A Delsarte–Yudin test of 12 mutually unbiased bases in dimension 23 as a ground state of 1/r⁶ on ℂP²²

N = 276 pure states of a system with 23 levels act as classical particles. Unit vectors x and y have the distance r = √(1 − |⟨x,y⟩|²). The energy E sums 1/r⁶ over all 37950 pairs, and E₀ is its minimum. The candidate is 12 of the 24 mutually unbiased bases that are known to exist here.

Bounds are rounded outwards (lower ones down, upper ones up). Unlike other decimals, differences from a bound (also as percentages) use its printed value.

A vector is orthogonal to the 22 others of its basis, and has squared overlap 1/23 with the 253 in other bases.

With t = |⟨x,y⟩|², a pair has f(t) = 1/(1 − t)³. The zonal polynomials of ℂP²² are P₁ = (23t − 1)/22, P₂ = (300t² − 48t + 1)/253, P₃ = (2925t³ − 975t² + 75t − 1)/2024, … Decimals are calculated from unrounded values, and then rounded.
t | partners n | f | P₁ | P₂ | P₃
0 | 22 | 1 | −1/22 | 1/253 | −1/2024
1/23 | 253 | 12167/10648 | 0 | −25/12167 | 91/279841
So E/N = ½ Σ n f = 301137/1936. The candidate's structure factors S_k = 1 + Σ n P_k are S₁ = 0, S₂ = 300/529, S₃ = 52143/48668, so it's a 1-design. Any configuration's S_k are sums of squares, and for h = Σ c_k P_k,
2E/N = 276c₀ − h(1) + Σ n (f − h) + Σ_(k≥1) c_k S_k.
A bound needs h ≤ f and c₁, c₂, … ≥ 0.

Interpolating f at its own 0, 1/23, 1/23 gives Newton coefficients 1, 34937/10648, 6.962071, and h = 295091/255552 + 3.914391 P₁ + 5.871347 P₂. It proves E₀/N ≥ 153.881, and misses the candidate by (c₂S₂)/2 ≈ 1.66.

With S₁ = 0 the 275 partners have the mean t = 1/25, so Jensen's inequality suggests a tangent there. At t = 1/25, f = 15625/13824 and f′ = 390625/110592, so the tangent is h = 484375/423936 + 3.378556 P₁. The slack f − h = (625/110592)(t − 1/25)²(1217 − 1650t + 625t²)/(1 − t)³ is nonnegative on [0, 1). Hence E₀/N ≥ (276c₀ − h(1))/2 = (276 × 484375/423936 − 15625/3456)/2, and
155.413 ≤ E₀/N ≤ 155.546.

These bounds differ by 0.133, which is 3.6% of the 3.66 saved over random positions. Of the slack, 91.4% comes from t = 0 and 8.6% from t = 1/23.